Anisotropic Rabi model: lowest level of a sector

A doublet (σz = ±1, σ₊ = σ₋† = |↑⟩⟨↓|) couples to an untruncated oscillator a. In units of a's quantum,
H = a†a + 1.5σz + 1.5(aσ₊ + a†σ₋) + (a†σ₊ + aσ₋).
Enclose the lowest energy E among the states that H connects to |0,↓⟩ (no quanta).

Bounds are rounded outwards (lower ones down, upper ones up). Gaps, misses and percentage errors come from the printed numbers.

aσ₊ annihilates |0,↓⟩, and a†σ₊ and a†σ₋ alternately generate |0,↓⟩, |1,↑⟩, |2,↓⟩, |3,↑⟩, |4,↓⟩, …. In this chain d(n) = ⟨n|H|n⟩ and β(n) = ⟨n−1|H|n⟩², counting sites from 0.
|2j,↓⟩: d(2j) = 2j − 1.5, β(2j) = 2.25(2j).
|2j+1,↑⟩: d(2j+1) = (2j+1) + 1.5 = 2j + 2.5, β(2j+1) = 2j+1.
Thus d = −1.5, 2.5, 0.5, 4.5, 2.5, 6.5, 4.5, 8.5, … and β = 0, 1, 4.5, 3, 9, 5, 13.5, 7, ….

For any weight q > 0, a link can lower the energy by at most qψ(n)² + (β/q)ψ(n−1)², by a completed square. So H ≥ diag R, with R(n) = d(n) − q(n) − β(n+1)/q(n+1) and q(0) = 0. The weights q(2j) = 2j and q(2j+1) = 2j+1 give
R(2j) = 2j − 1.5 − 2j − 1 = −2.5,
R(2j+1) = 2j + 2.5 − (2j+1) − 2.25 = −0.75.
So R = −2.5, −0.75, −2.5, −0.75, −2.5, … and E ≥ R(0) = −2.5.

Now keep sites 0 to 8 exact. For the tail, q(2j) = 0.625(2j) and q(2j+1) = 0.625(2j+1) give
R(2j) = 2j − 1.5 − 0.625(2j) − 1.6 = 0.75j − 3.1,
R(2j+1) = 2j + 2.5 − 0.625(2j+1) − 3.6 = 0.75j − 1.725.
Beyond site 8, R(n) ≥ R(10) = 0.65 ≥ x = −2.01, so there the pivots of H − x, eliminated inwards by p(n) = d(n) − x − β(n+1)/p(n+1), are at least q(n). From q(9) = 5.625, rounding down:
p(8): 8.51 − 9/5.625 → 6.91
p(7): 10.51 − 18/6.91 → 7.905
p(6): 6.51 − 7/7.905 → 5.624
p(5): 8.51 − 13.5/5.624 → 6.109
p(4): 4.51 − 5/6.109 → 3.691
p(3): 6.51 − 9/3.691 → 4.071
p(2): 2.51 − 3/4.071 → 1.773
p(1): 4.51 − 4.5/1.773 → 1.971
p(0): 0.51 − 1/1.971 → 0.002
All are positive, so E ≥ −2.01. The state ψ = (100, −51, 61, −26, 21, −8, 5, −2, 1) has Σψ² = 17533 and Σdψ² = −15000 + 6502.5 + 1860.5 + 3042 + 1102.5 + 416 + 112.5 + 34 + 6.5 = −1923.5, and the links subtract 2(5100√1 + 3111√4.5 + 1586√3 + 546√9 + 168√5 + 40√13.5 + 10√7 + 2√18) ≥ 33284, so ⟨H⟩ ≤ (−1923.5 − 33284)/17533 ≤ −2.008.

The coupling lowers the level by S = d(0) − E ≈ 0.508. Each row is a separate certificate, whose pivots keep more digits than the worked ones.
last site kept | lower (pivots) | upper (chain cut there) | gap/S | time
1 | −2.35 (tail) | −1.73 | 1.2 | 3 ms
2 | −2.34 | −1.89 | 0.89 | 3 ms
4 | −2.040 | −1.993 | 0.093 | 4 ms
7 | −2.00849 | −2.00799 | 9.8e-4 | 3 ms
9 | −2.008261 | −2.008246 | 3.0e-5 | 3 ms
12 | −2.008254385 | −2.008254361 | 4.7e-8 | 6 ms
(tail): set by the least R further out.

The bound −2.5 misses by 97% of S, of which 67% is ⟨R⟩ − R(0) and 33% the dropped squares. Uncertified, ⟨a†a⟩ ≈ 0.815 and ⟨σz⟩ ≈ −0.621.

Second-order perturbation theory about site 0 gives −1.5 − 1/4 ≈ −1.750, which is too high by 51% of S. Fourth order adds (1/4²)(1/4 − 4.5/2) ≈ −0.125, and the sum, −1.875, is too high by 26% of S. Without the odd links (rotating-wave approximation) the lowest level is the unpaired |0,↓⟩, at −1.5, which is too high by 100% of S.

With the couplings scaled by λ, new round weights, and the miss and S taken from each row's upper bound:
λ | bound from the least R | E | its miss/S
0.25 | −1.5625 | [−1.5162, −1.5161] | 288%
0.5 | −1.7500 | [−1.5717, −1.5716] | 249%
1.5 | −4.025 | [−3.676, −3.675] | 16%
2 | −7.300 | [−6.342, −6.341] | 20%
3 | −18.35 | [−14.11, −14.10] | 34%